Two electrons in BH₂⁵⁺, with neighbouring nuclei 0.6 bohr apart

Nuclei of charges 5, 1 and 1 are fixed with the last two 0.6 bohr from the first, at 120°. In atomic units and in the continuum, an electron has h = −∇²/2 − Σ Zₖ/rₖ. Bound the lowest level E of H = h₁ + h₂ + 1/r₁₂.

Final and intermediate bounds are rounded outwards (lower ones down, upper ones up). Gaps come from the printed bounds.

1. The united atom. Sharing the kinetic energy and the repulsion as 5/7, 1/7, 1/7 makes H an average of ions of charge 7. Their bare ground state has ⟨r₁₂⟩ = 5/16, so Bazley's projection gives E ≥ −49 + min(16/5, 147/8) = −45.8.

2. The two lowest levels e₁ and e₂ of h. With K = (κ² − ∇²)/2, each 1/rₖ is K/κ on e^(−κrₖ) and at most K/(2κ) on its K-orthogonal complement (Coulomb Sturmians). In K's inner product their normalized overlap is S = (1 + κd)e^(−κd) at distance d. So h's nth level is at least −κ²/2 if Σ Zₖ + λₙ ≤ 2κ, where λₙ is the nth largest eigenvalue of SₖₗZₗ.
At κ = 6.06, S is at most 0.1222 (d = 0.6) and 0.0135 (d = 0.6√3), and λ₁ is at most the largest row sum with the weights 1, 0.15, 0.15:
nucleus 1: 5 + 0.3·0.1222 ≤ 5.037
nuclei 2 and 3: 1 + (5·0.1222 + 0.15·0.0135)/0.15 ≤ 5.087
As 7 + 5.087 ≤ 2·6.06, e₁ ≥ −6.06²/2 ≥ −18.37.
At κ = 4.04, S, rounded up by less than 0.001, is 0.304 and 0.079, and by interlacing λ₂ is at most the largest absolute row sum after removing nucleus 1:
nuclei 2 and 3: 1 + 0.079 = 1.079
As 7 + 1.079 ≤ 2·4.04, e₂ ≥ −8.17. Without repulsion, E ≥ −2·18.37 = −36.74.

3. Projecting on the unknown orbital. With Δ = e₂ − e₁, the dipole sum rule limits each coordinate's variance in h's ground state to 1/(2Δ), so ⟨r₁₂⟩ ≤ √(3/Δ) for two electrons in it. Bazley's bound 2e₁ + min(√(Δ/3), Δ) rises with both levels, so their lower bounds may stand in.
E ≥ −2·18.37 + min(√(10.2/3), 10.2) ≥ −34.90.

4. A trial state. Put both electrons in e^(−s) at nucleus 1, with s = 4.7r. Its kinetic energy is (1/2)·4.7², its self-repulsion is (5/8)·4.7, and its potential is 4.7·v(s), with v = 1/s − (1/s + 1)e^(−2s).
Charge 5 at the centre: v = 1.
Charge 2 at distance 0.6: s = 2.82 and v ≥ 0.34979.
So E ≤ 4.7² − 9.4·(5 + 2·0.34979) + (5/8)·4.7 ≤ −28.54.

Result: −34.90 ≤ E ≤ −28.54. Relative to the trial state's total binding, 28.54, the gaps are 60.5% (united atom), 28.7% (no repulsion) and 22.3% (sum rule). A Gaussian basis gives e₁ ≈ −15.83 and e₂ ≈ −6.08 (uncertified), with which step 3 would give −29.86. Every triplet lies above −18.37 − 8.17 = −26.54, so at least 2 above E.

Second case. Nuclei of charges 5, 1 and 1 are fixed with the last two 1.4 bohr from the first, at 120°.

1. The united atom. As in the last case.

2. The two lowest levels e₁ and e₂ of h.
At κ = 6.01, S is at most 0.0021 (d = 1.4) and 0.0001 (d = 1.4√3), and λ₁ is at most the largest row sum with the weights 1, 0.01, 0.01:
nucleus 1: 5 + 0.02·0.0021 ≤ 5.001
nuclei 2 and 3: 1 + (5·0.0021 + 0.01·0.0001)/0.01 ≤ 2.051
As 7 + 5.001 ≤ 2·6.01, e₁ ≥ −6.01²/2 ≥ −18.07.
At κ = 4.01, S, rounded up by less than 0.001, is 0.025 and 0.001, and by interlacing λ₂ is at most the largest absolute row sum after removing nucleus 1:
nuclei 2 and 3: 1 + 0.001 = 1.001
As 7 + 1.001 ≤ 2·4.01, e₂ ≥ −8.05. Without repulsion, E ≥ −2·18.07 = −36.14.

3. Projecting on the unknown orbital.
E ≥ −2·18.07 + min(√(10.02/3), 10.02) ≥ −34.32.

4. A trial state. Put both electrons in e^(−s) at nucleus 1, with s = 4.7r. Its kinetic energy is (1/2)·4.7², its self-repulsion is (5/8)·4.7, and its potential is 4.7·v(s), with v = 1/s − (1/s + 1)e^(−2s).
Charge 5 at the centre: v = 1.
Charge 2 at distance 1.4: s = 6.58 and v ≥ 0.15197.
So E ≤ 4.7² − 9.4·(5 + 2·0.15197) + (5/8)·4.7 ≤ −24.82.

Result: −34.32 ≤ E ≤ −24.82. Relative to the trial state's total binding, 24.82, the gaps are 84.5% (united atom), 45.6% (no repulsion) and 38.3% (sum rule). A Gaussian basis gives e₁ ≈ −13.93 and e₂ ≈ −4.81 (uncertified), with which step 3 would give −26.12.

Third case. Nuclei of charges 5, 1 and 1 are fixed with the last two 2 bohr from the first, at 120°.

1. The united atom. As in the last case.

2. The two lowest levels e₁ and e₂ of h.
At κ = 6.01, S is at most 0.0001 (d = 2) and 0.0001 (d = 2√3), and λ₁ is at most the largest row sum with the weights 1, 0.01, 0.01:
nucleus 1: 5 + 0.02·0.0001 ≤ 5.001
nuclei 2 and 3: 1 + (5·0.0001 + 0.01·0.0001)/0.01 ≤ 1.051
As 7 + 5.001 ≤ 2·6.01, e₁ ≥ −6.01²/2 ≥ −18.07.
At κ = 4.01, S, rounded up by less than 0.001, is 0.003 and 0.001, and by interlacing λ₂ is at most the largest absolute row sum after removing nucleus 1:
nuclei 2 and 3: 1 + 0.001 = 1.001
As 7 + 1.001 ≤ 2·4.01, e₂ ≥ −8.05. Without repulsion, E ≥ −2·18.07 = −36.14.

3. Projecting on the unknown orbital. As in the last case.

4. A trial state. Put both electrons in e^(−s) at nucleus 1, with s = 4.7r. Its kinetic energy is (1/2)·4.7², its self-repulsion is (5/8)·4.7, and its potential is 4.7·v(s), with v = 1/s − (1/s + 1)e^(−2s).
Charge 5 at the centre: v = 1.
Charge 2 at distance 2: s = 9.4 and v ≥ 0.10638.
So E ≤ 4.7² − 9.4·(5 + 2·0.10638) + (5/8)·4.7 ≤ −23.97.

Result: −34.32 ≤ E ≤ −23.97. Relative to the trial state's total binding, 23.97, the gaps are 91.1% (united atom), 50.8% (no repulsion) and 43.2% (sum rule). A Gaussian basis gives e₁ ≈ −13.50 and e₂ ≈ −4.28 (uncertified), with which step 3 would give −25.25.